A stack of four layers of electrons and holes

Fermions with the Coulomb interaction fill parallel planes, each with density 1/(πr_s²) and a neutralizing background in that plane, with no tunnelling. In Hartree units, we bound the ground-state energy per particle, ε, for d = 1, 2 and 5.

Layer | Height z | Charge | r_s | Flavours | Principal masses
1 | 0 | −1 | 3 | 6 | 2, 10
2 | d | 1 | 2 | 1 | 1, 5
3 | 2d | −1 | 1.5 | 2 | 2
4 | 3d | 1 | 4 | 2 | 5

Bounds on ε are rounded outwards (lower ones down, upper ones up). Gaps and the trial's gain come from the printed numbers.

A layer with ν flavours has kinetic energy at least t = 1/(ν m r_s²), and its Fermi sea has the exchange energy −8/(3π√ν r_s), with m the masses' geometric mean and exchange reduced by the ellipse. From above, each layer is independently a sea, a polarized sea or a crystal (a polarized determinant of Gaussians on a triangular lattice). Let x be its share of the particles.

Layer | Share x | t | Exchange | Best state | Kinetic | Potential
1 | 16/125 | 0.00414 | −0.111 | crystal | 0.0577 | −0.3247
2 | 36/125 | 0.1118 | −0.408 | sea | 0.1118 | −0.4078
3 | 64/125 | 0.1111 | −0.400 | polarized | 0.2222 | −0.5659
4 | 9/125 | 0.00625 | −0.150 | crystal | 0.0296 | −0.2532
So Σxt = 0.0901 and ε ≤ −0.311.

From below (Onsager, Lieb–Narnhofer), smear each charge of layer i, and its background, over a ball of radius Rᵢ, and let zᵢⱼ be the layers' distances. By Newton's theorem that can only lower repulsion, and leaves attraction alone if Rᵢ + Rⱼ ≤ zᵢⱼ. The smeared energy is positive, once the self-energies 3x/(5R) are added. A sheet's potential is −2πn|z|, so unsmearing the backgrounds costs xᵢ⟨|zᵢⱼ + h − h′| − zᵢⱼ⟩/r_s,j² for each ordered pair of layers, h and h′ being heights in their balls. Within a layer that's 18xR/(35r_s²). For hollow shells 3/5 and 18/35 become 1/2 and 2/3.

d = 1 | 1 | 2 | 3 | 4
R | 0.56 | 0.44 | 0.56 | 0.44
R/r_s | 0.19 | 0.22 | 0.37 | 0.11
self-energy | 0.1371 | 0.3927 | 0.5486 | 0.0982
own background | 0.0041 | 0.0163 | 0.0655 | 0.0010
Opposite charges about touch for 1–2 (0.56 + 0.44 ≤ 1), 2–3 (0.44 + 0.56 ≤ 1) and 3–4 (0.56 + 0.44 ≤ 1). No two layers' balls overlap. So ε ≥ 0.0901 − 1.1766 − 0.0869, which certifies −1.174.

d = 2 | 1 | 2 | 3 | 4
R | 1.07 | 0.93 | 1.07 | 0.93
R/r_s | 0.36 | 0.47 | 0.71 | 0.23
self-energy | 0.0718 | 0.1858 | 0.2871 | 0.0465
own background | 0.0078 | 0.0344 | 0.1252 | 0.0022
Opposite charges about touch for 1–2 (1.07 + 0.93 ≤ 2), 2–3 (0.93 + 1.07 ≤ 2) and 3–4 (1.07 + 0.93 ≤ 2). No two layers' balls overlap. So ε ≥ 0.0901 − 0.5912 − 0.1696, which certifies −0.671.

d = 5 | 1 | 2 | 3 | 4
R | 2.89 | 2.11 | 1.61 | 3.39
R/r_s | 0.96 | 1.1 | 1.1 | 0.85
self-energy | 0.0266 | 0.0819 | 0.1908 | 0.0127
own background | 0.0211 | 0.0781 | 0.1884 | 0.0078
Opposite charges about touch for 1–2 (2.89 + 2.11 ≤ 5) and 3–4 (1.61 + 3.39 ≤ 5). No two layers' balls overlap. So ε ≥ 0.0901 − 0.3120 − 0.2954, which certifies −0.518.

ε ≥ | d = 1 | d = 2 | d = 5
equal shells | −1.017 (R = 0.5) | −0.623 (R = 1) | −0.562 (R = 1.54)
unequal shells | −1.004 | −0.622 | −0.541
unequal balls | −1.174 | −0.671 | −0.518
best gap/0.401, the trial's gain over Σxt | 173% | 78% | 52%